23 + 4 unequal charges on the sphere S² with the Gaussian core exp(−3r²)

27 classical particles lie on the unit sphere in ℝ³: 23 of kind A with charge q = 1 and 4 of kind B with charge q = 2. A pair at chord distance r has the energy qq′ times exp(−3r²). Enclose the lowest total energy E₀.

Bounds are rounded outwards (lower ones down, upper ones up). Unless stated otherwise, gaps come from the printed bounds, and shares of the gap are rounded so that they add up.

With t = x·y = 1 − r²/2, two unit charges have f(t) = exp(6t − 6). The zonal polynomials of S² are P₁ = t, P₂ = (3t² − 1)/2, P₃ = (5t³ − 3t)/2, P₄ = (35t⁴ − 30t² + 3)/8, … By the addition theorem, Σ_ij z_i z_j P_k(t_ij) ≥ 0 for any weights z.

First take z = q. Then any h = Σ c_k P_k ≤ f with c₁, c₂, … ≥ 0 gives E₀ ≥ [961c₀ − 39h(1)]/2, as Σq = 31 and Σq² = 39. That is the Delsarte–Yudin problem for M = 961/39 ≈ 24.641 equal particles. If their low multipoles vanished, a particle's partners would have Σ t^j = M⟨t^j⟩ − 1, with the uniform average ⟨t^j⟩, that is −1, 7.2137, −1, 3.9282, −1, 2.5201, … The best h of degree m touches f at the nodes t of their Gauss or Radau rule, with weights w, and proves 19.5 Σ w f. The table skips some m, and uses the unrounded t and w.
m | t (w) | f(t) | lower bound
1 | −0.042 (23.64) | 0.001923 | 0.8
2 | −1 (5.88), 0.274 (17.77) | 6.144×10⁻⁶, 0.01286 | 4.4
3 | −0.599 (11.69), 0.502 (11.95) | 6.803×10⁻⁵, 0.05050 | 11.78
4 | −1 (2.57), −0.332 (11.91), 0.603 (9.16) | 6.144×10⁻⁶, 0.0003388, 0.09234 | 16.57
5 | −0.792 (6.33), −0.072 (10.24), 0.672 (7.07) | 2.145×10⁻⁵, 0.001608, 0.1397 | 19.58
7 | −0.887 (3.49), −0.452 (6.89), 0.160 (7.7), 0.717 (5.56) | 1.207×10⁻⁵, 0.0001642, 0.006472, 0.1830 | 20.821

A single h touches f at the same t for all pairs, whatever their charges. Instead give pairs of the kinds a and b their own h_ab = c_ab + Σ G_k[a, b] P_k ≤ f. If the matrices G_k are positive semidefinite, each multipole term T_k = ½ Σ_ij q_i q_j G_k[a_i, a_j] P_k(t_ij) is nonnegative, and E is a constant plus Σ_pairs qq′(f − h_ab) + Σ T_k. A certificate of degree 4, checked in interval arithmetic, is
h_AA = 0.05757 + 0.1593 P₁ + 0.1724 P₂ + 0.1287 P₃ + 0.058 P₄
h_AB = 0.05415 + 0.1411 P₁ + 0.1503 P₂ + 0.1049 P₃ + 0.0414 P₄
h_BB = 0.04974 + 0.125 P₁ + 0.1311 P₂ + 0.086 P₃ + 0.0296 P₄
The G_k pass an exact positivity test, with determinants 3.3×10⁻⁶, 1.2×10⁻⁵, 6.4×10⁻⁵, 2.8×10⁻⁶. The constant is qq′c_ab for each pair, less ½q² Σ_k G_k[a, a] for each particle:
E₀ ≥ 253 × 0.05757 + 184 × 0.05415 + 24 × 0.04974 − 11.5 × 0.5184 − 8 × 0.3717 = 16.78737.

Semidefinite programs give the best certificates. The middle columns are the dual optimum's nearest shell with at least 0.05 partners, as t (partners), and are uncertified.
degree | A around A | A around B | B around B | lower bound | seconds
1 | −0.028 (22) | −0.056 (23) | −0.083 (3) | 0.8 | 0.06
2 | 0.294 (16.78) | 0.256 (16.41) | 0.218 (2.8) | 4.5 | 0.1
4 | 0.632 (9.09) | 0.569 (6.76) | 0.514 (2.66) | 16.80 | 0.2
6 | 0.746 (5.89) | 0.635 (4.16) | 0.575 (2.68) | 20.885 | 0.3
9 | 0.775 (4.86) | 0.649 (3.49) | 0.596 (2.74) | 21.2989 | 0.4
15 | 0.777 (4.75) | 0.648 (3.5) | 0.596 (2.74) | 21.3032 | 0.8
24 | 0.777 (4.75) | 0.648 (3.49) | 0.596 (2.74) | 21.3034 | 1.6

The best of 800 numerical descents (point group C2v) has its nearest pairs in these ranges (up to four in a row).
pairs | t (partners) | energy of all such pairs
A around A | 0.83 to 0.69 (4.7), 0.52 (0.35), 0.44 to 0.16 (5.48), 0.1 to 0.02 (1.22) | 15.51132
A around B | 0.7 to 0.61 (4), 0.18 to 0.02 (6), −0.15 to −0.18 (2), −0.25 to −0.29 (1.5) | 4.25134
B around B | 0.62 to 0.57 (2.5), −0.2 (0.5) | 1.59440
So 21.3034 ≤ E₀ ≤ 21.3571. Relative to the correlation energy (the 17.06 saved over random positions), the gap is 3.1% with a single h of degree 7, and with matrices 120% at degree 1, 99% at 2, 27% at 4, 2.8% at 6, 0.34% at 9, 0.32% at 15 and 0.31% at 24.

From unrounded values, the last gap comes from T₉ (16%), f − h on AB pairs (16%), T₄ (14%), f − h on BB pairs (10%) and other terms, each no larger (44% in all). In the degree-24 certificate, the top eigenvectors of G₁, G₂, …, times the charges, weight a B 1.8, 1.75, 1.66, 1.52, 1.21, 0.72, −0.06, −1.17 times as much as an A, against the charge ratio 2.